Ground-state bootstrap of a circuit of six Josephson junctions on three islands

Superconducting islands 1, 2 and 3 and the ground, 0, are joined by the junctions 1–0, 1–2 (area 0.5, flux phase π), 1–3, 2–0, 2–3 (area 2, flux phase π) and 3–0. A junction of the default area, 1, has capacitance C and Josephson energy 10, in units of e²/2C. H = 4nᵀc⁻¹n + V, where c is the capacitance matrix in units of C, nⱼ = −i ∂/∂φⱼ counts Cooper pairs, with no cut-off, and
  V = −10 cos φ₁ − 10 cos φ₂ − 10 cos φ₃ − 10 cos(φ₁ − φ₃) + 5 cos(φ₁ − φ₂) + 20 cos(φ₂ − φ₃).
Bound the ground energy E₀ on both sides.

Bounds, including derived ones, are rounded outwards (lower ones down, upper ones up). Gaps and growth factors come from the printed numbers.

Here c = [2.5, −0.5, −1; −0.5, 3.5, −2; −1, −2, 4], so the charging energy is (80n₁² + 64n₁n₂ + 72n₁n₃ + 72n₂² + 88n₂n₃ + 68n₃²)/37. The ground state is invariant under (φ₁, φ₂, φ₃) → (−φ₁, −φ₂, −φ₃). For an angle θ, write i[H, θ] = 2κm with [θ, m] = i, and V′ = i[m, V]. The stationarity of m sin tθ is the recursion 2κt⟨m cos tθ m⟩ = ⟨V′ sin tθ⟩ − ½κt³⟨cos tθ⟩. For instance, at t = 1:
  θ = φ₁: κ = 80/37, m = n₁ + 0.4n₂ + 0.45n₃, V′ = 10 sin φ₁ + 4 sin φ₂ + 4.5 sin φ₃ + 5.5 sin(φ₁ − φ₃) − 3 sin(φ₁ − φ₂) + sin(φ₂ − φ₃)
    ⟨m cos θ m⟩ = (740 − 160⟨cos φ₁⟩ − 222⟨cos φ₂⟩ + 407⟨cos φ₃⟩ − 740⟨cos 2φ₁⟩ − 296⟨cos(φ₁ + φ₂)⟩ − 333⟨cos(φ₁ + φ₃)⟩ + 333⟨cos(φ₁ − φ₃)⟩ + 296⟨cos(φ₁ − φ₂)⟩ − 407⟨cos(2φ₁ − φ₃)⟩ + 222⟨cos(2φ₁ − φ₂)⟩ − 74⟨cos(φ₁ + φ₂ − φ₃)⟩ + 74⟨cos(φ₁ − φ₂ + φ₃)⟩)/640
  θ = φ₁ − φ₃: κ = 76/37, m = (11n₁ − 3n₂ − 8n₃)/19, V′ = (110 sin φ₁ − 30 sin φ₂ − 80 sin φ₃ + 190 sin(φ₁ − φ₃) − 70 sin(φ₁ − φ₂) − 100 sin(φ₂ − φ₃))/19
    ⟨m cos θ m⟩ = (3515 + 1480⟨cos φ₁⟩ + 2035⟨cos φ₃⟩ − 722⟨cos(φ₁ − φ₃)⟩ − 1850⟨cos(φ₁ − φ₂)⟩ − 1295⟨cos(φ₂ − φ₃)⟩ − 2035⟨cos(2φ₁ − φ₃)⟩ + 555⟨cos(φ₁ + φ₂ − φ₃)⟩ − 1480⟨cos(φ₁ − 2φ₃)⟩ − 555⟨cos(φ₁ − φ₂ − φ₃)⟩ − 3515⟨cos(2φ₁ − 2φ₃)⟩ + 1295⟨cos(2φ₁ − φ₂ − φ₃)⟩ + 1850⟨cos(φ₁ + φ₂ − 2φ₃)⟩)/2888

For a real periodic F, H is the local energy ε = (H exp F)/exp F plus a positive form in the operators ∂ⱼ − ∂ⱼF. Take
  F = 1.1 cos φ₁ + 0.7 cos φ₂ + 1.1 cos φ₃ + 1.1 cos(φ₁ − φ₃) − 0.5 cos(φ₁ − φ₂) − 2.2 cos(φ₂ − φ₃)
  ∂₁F = −1.1 sin φ₁ − 1.1 sin(φ₁ − φ₃) + 0.5 sin(φ₁ − φ₂)
  ∂₂F = −0.7 sin φ₂ − 0.5 sin(φ₁ − φ₂) + 2.2 sin(φ₂ − φ₃)
  ∂₃F = −1.1 sin φ₃ + 1.1 sin(φ₁ − φ₃) − 2.2 sin(φ₂ − φ₃)
  ε = (−14500 − 15336 cos φ₁ − 11756 cos φ₂ − 15266 cos φ₃ + 2420 cos 2φ₁ + 1232 cos(φ₁ + φ₂) + 2178 cos(φ₁ + φ₃) − 18258 cos(φ₁ − φ₃) + 8238 cos(φ₁ − φ₂) + 882 cos 2φ₂ + 1694 cos(φ₂ + φ₃) + 31126 cos(φ₂ − φ₃) + 2057 cos 2φ₃ + 2662 cos(2φ₁ − φ₃) − 1320 cos(2φ₁ − φ₂) + 22 cos(φ₁ + φ₂ − φ₃) + 1936 cos(φ₁ − 2φ₃) − 264 cos(φ₁ − φ₂ + φ₃) + 242 cos(φ₁ − φ₂ − φ₃) − 700 cos(φ₁ − 2φ₂) − 2156 cos(2φ₂ − φ₃) − 2904 cos(φ₂ − 2φ₃) + 2299 cos(2φ₁ − 2φ₃) − 1540 cos(2φ₁ − φ₂ − φ₃) + 550 cos(2φ₁ − 2φ₂) − 2420 cos(φ₁ + φ₂ − 2φ₃) + 1760 cos(φ₁ − 2φ₂ + φ₃) + 6292 cos(2φ₂ − 2φ₃))/1850
A sum of squares proves ε ≥ −36.01, so E₀ ≥ −36.01.

At level L, an operator O combines products of up to L of V's exponentials, and of up to L − 1 with one nⱼ. Every state has ⟨O†O⟩ ≥ 0, and the ground state is stationary and has ⟨O†[H, O]⟩ ≥ 0 too. The least and greatest ⟨H⟩ that they allow bound E₀, by exactly checked semidefinite duals. The gap is from the lower bound to the best trial energy, relative to the zero-point energy, E₀ − min V ≈ 9.72.

L | operators | lower, from ⟨O†O⟩ alone | lower | upper | gap | seconds
1 | 16 | −35.97 | −35.84 | none | 0.057 | 0.2
2 | 94 | −35.297 | −35.2845 | −34.22 | 3.3×10⁻⁴ | 30

Trial states give E₀ ≤ −30.65 (a product state) and E₀ ≤ −35.2813 (all |nⱼ| ≤ 9). With constraints left out at level 2:

restriction | lower | distance from the best trial energy grows by
no product of two exponentials | −35.309 | ×8.7
no new operator uses φ₁ − φ₃ | −35.2862 | ×1.5
no new operator uses φ₁ − φ₂ | −35.2850 | ×1.2

The constraints bound other means too. The last two columns are uncertified.

mean of | certified at level 2, with ⟨H⟩ ≤ the trial energy | an optimum of ⟨O†O⟩ ≥ 0 at level 1 | product state
cos φ₁ | [0.83094, 0.83189] | 0.82 | 0.89
cos(φ₁ − φ₂) | [−0.80011, −0.79954] | −0.78 | −0.77
cos(φ₁ − φ₃) | [0.87569, 0.87612] | 0.87 | 0.82
cos φ₂ | [−0.6819, −0.6805] | −0.61 | −0.86

The mean of −10 cos φ₂ is provably positive, so that term is frustrated. O = 0.6 sin φ₁ − 0.7 sin φ₂ + 0.7 sin φ₃ − 0.4 sin(φ₁ − φ₃) + 0.2 sin(φ₁ − φ₂) − sin(φ₂ − φ₃) has zero mean, ⟨O[H, O]⟩ ≤ 5.022 and ⟨O²⟩ ≥ 1.87, so E₁ − E₀ ≤ 2.686 (diagonalization gives 2.562). With a flux phase of 0 on junction 2–3 instead, level 2 and a trial state put E₀ in [−43.5308, −43.5291], lower by at least 8.24. The harmonic approximation min V + ½Σω, with min V ≈ −45 and ω ≈ 1.470, 8.944, 8.944, gives −35.321, which is provably too low.